Finite-size gap criteria for a qubit chain with a deformed cluster state

On an infinite chain with the states |0⟩, |1⟩, Ω has amplitudes ⋯A(s₁)A(s₂)⋯, where
A(0) = [[0,0], [1,1]]
A(1) = [[1,−1/2], [0,0]]
In H = Σhᵢ, each h projects 3 adjacent sites on the kernel of their density matrix in Ω. Bound the bulk gap Δ.

All bounds are rounded outwards (lower ones down, upper ones up). The percentage after “at least” comes from the printed bounds, and is rounded down.

The entries of A(s₁)A(s₂)A(s₃) give the 3-site states that occur in Ω:
(1,1): −(1/2)|100⟩ − (1/2)|101⟩ − (1/2)|110⟩ + |111⟩
(1,2): −(1/2)|100⟩ + (1/4)|101⟩ − (1/2)|110⟩ − (1/2)|111⟩
(2,1): |000⟩ + |001⟩ − (1/2)|010⟩ + |011⟩
(2,2): |000⟩ − (1/2)|001⟩ − (1/2)|010⟩ − (1/2)|011⟩
They span 4 of 8 dimensions. Products of length 2 span all 2×2 matrices and 3 sites have exactly 4 zero-energy states. So on any longer stretch those differ only by their end indices, and Ω is the infinite chain's only one. The range of h is the orthogonal complement, spanned by these orthogonal vectors (squared norms in brackets):
φ₁ = |000⟩ + 2|010⟩ (5)
φ₂ = |001⟩ − |011⟩ (2)
φ₃ = |100⟩ − |110⟩ (2)
φ₄ = 2|101⟩ + |111⟩ (5)

H² is H plus anticommutators, and only those of overlapping terms can be negative. Projectors obey {h₁,h₂} ≥ −c(h₁ + h₂), where c² is the largest eigenvalue x < 1 of h₁h₂. Its distinct blocks with such an x above 0, with the inner products of the unnormalized vectors:
φ₁|0⟩, φ₂|0⟩ against |0⟩φ₁, |0⟩φ₃: [[1,2], [2,1]]; (100x − 9)(x − 1) = 0; x = 9/100
So c ≤ 0.3, and likewise 0 at distance 2: H² ≥ (1 − 2Σc)H gives Δ ≥ 2/5.

Finite-size criteria. Let εₘ be the least nonzero level of m consecutive terms. Here ε₉ ≥ 0.4293, so for weights wⱼ the translates of (Σwⱼhⱼ)² sum to at least ε₉(Σwⱼ)²H/9, by Cauchy–Schwarz. That sum counts the products of terms n apart with weight qₙ = Σwⱼwⱼ₊ₙ. Compared with q₂H², it lacks only products of commuting terms, which are ≥ 0, and h² = h and {h,h′} ≤ h² + h′² bound its excess.
Knabe's flat weights: w = (1, 1, 1, 1, 1, 1, 1, 1, 1), q = (9, 8, 7, 6, 5, 4, 3, 2, 1), so 7H² + 4H ≥ (9²/9)·0.4293H, which is empty unless ε₉ > 4/9.
Gosset and Mozgunov's j(m + 1 − j): w = (9, 16, 21, 24, 25, 24, 21, 16, 9), q = (3333, 3168, 2772, 2240, 1659, 1104, 634, 288, 81), so 2772H² + 1353H ≥ (165²/9)·0.4293H, which is empty unless ε₉ > 123/275.

The transfer map E(X) = ΣA(s)XA(s)ᵀ is [[4,−2,−2,1], [0,0,0,0], [0,0,0,0], [4,4,4,4]]/4 on X₁₁,X₁₂,X₂₁,X₂₂. From x²(2x − 1)(2x − 3) = 0 its top eigenvalue is λ = 3/2, with left eigenvector L = diag(2, 1) and right R = diag(1, 2). The next in modulus is 1/2, so the correlation length is 0.910.

Upper bound. Superpose, with phases zˣ = e^(ikx), the states in which site x has B in place of A, where B(0) = e₂₂, B(1) = −e₁₁ in matrix units eᵢⱼ. A term of H feels only the copies with B under it, and each φ contributes:
φ | N = ⟨φ|BAA + zABA + z²AAB⟩ | tr(N†LNR)/‖φ‖²
φ₁ | (1+z)e₂₁ + (1+z)e₂₂ | 6/5 + (6/5) cos k
φ₂ | (1+z)e₂₁ + (−1/2−(1/2)z)e₂₂ | 3/2 + (3/2) cos k
φ₃ | (−1/2−(1/2)z)e₁₁ + (−1/2−(1/2)z)e₁₂ | 3/2 + (3/2) cos k
φ₄ | (−1−z)e₁₁ + (1/2+(1/2)z)e₁₂ | 6/5 + (6/5) cos k
The sum 27/5 + (27/5) cos k, over λ³tr(LR) = 27/2, is the energy per site: 4/5 at k = 0. Copies 0,1,2,3 sites apart overlap by 2/3, 4/9, 4/27, 4/81, and the Fourier sum of all overlaps is the squared norm per site, 2. So Δ ≤ 2/5. The single mode Σₓe^(ikx)(Oₓ − ⟨O⟩)Ω with O = |0⟩⟨0| and k = 0 gives 2/5. Optimizing B on 1, 2, 3, 4, 5, 6 sites (4, 8, 16, 32, 64, 128 parameters, 0.09 s) gives Δ ≤ 2/5, 2/5, 2/5, 2/5, 2/5, 2/5 at k = 0.

The lower bounds from each length follow, but no length makes a finite-size criterion positive. A semidefinite program also finds a γ for which H² − γH splits into positive m-term pieces and positive distant products, so Δ ≥ γ.
m | largest matrix | εₘ ≥ | unknowns in the program | γ | seconds
3 | 8 | 0.5757 | 24 | 0.399999 | 0.03
4 | 16 | 0.5145 | – | not run | <0.01
5 | 32 | 0.4803 | – | not run | <0.01
6 | 64 | 0.4594 | – | not run | 0.01
7 | 128 | 0.4456 | – | not run | 0.04
8 | 256 | 0.4361 | – | not run | 0.1
9 | 512 | 0.4293 | – | not run | 1

So Δ = 2/5 exactly. The level ε₉ exceeds Δ by at least 7.3%.

Multiplying A(1) by t and rebuilding h gives these brackets, from γ on 3 terms and B on 5 sites:
t | correlation length | Δ
1/3 | 0.393 | 0.840 to 0.843
1/2 | 0.549 | 0.671 to 0.681
1 | 0.910 | 0.399 to 0.400
2 | 0.549 | 0.671 to 0.681
3 | 0.393 | 0.840 to 0.843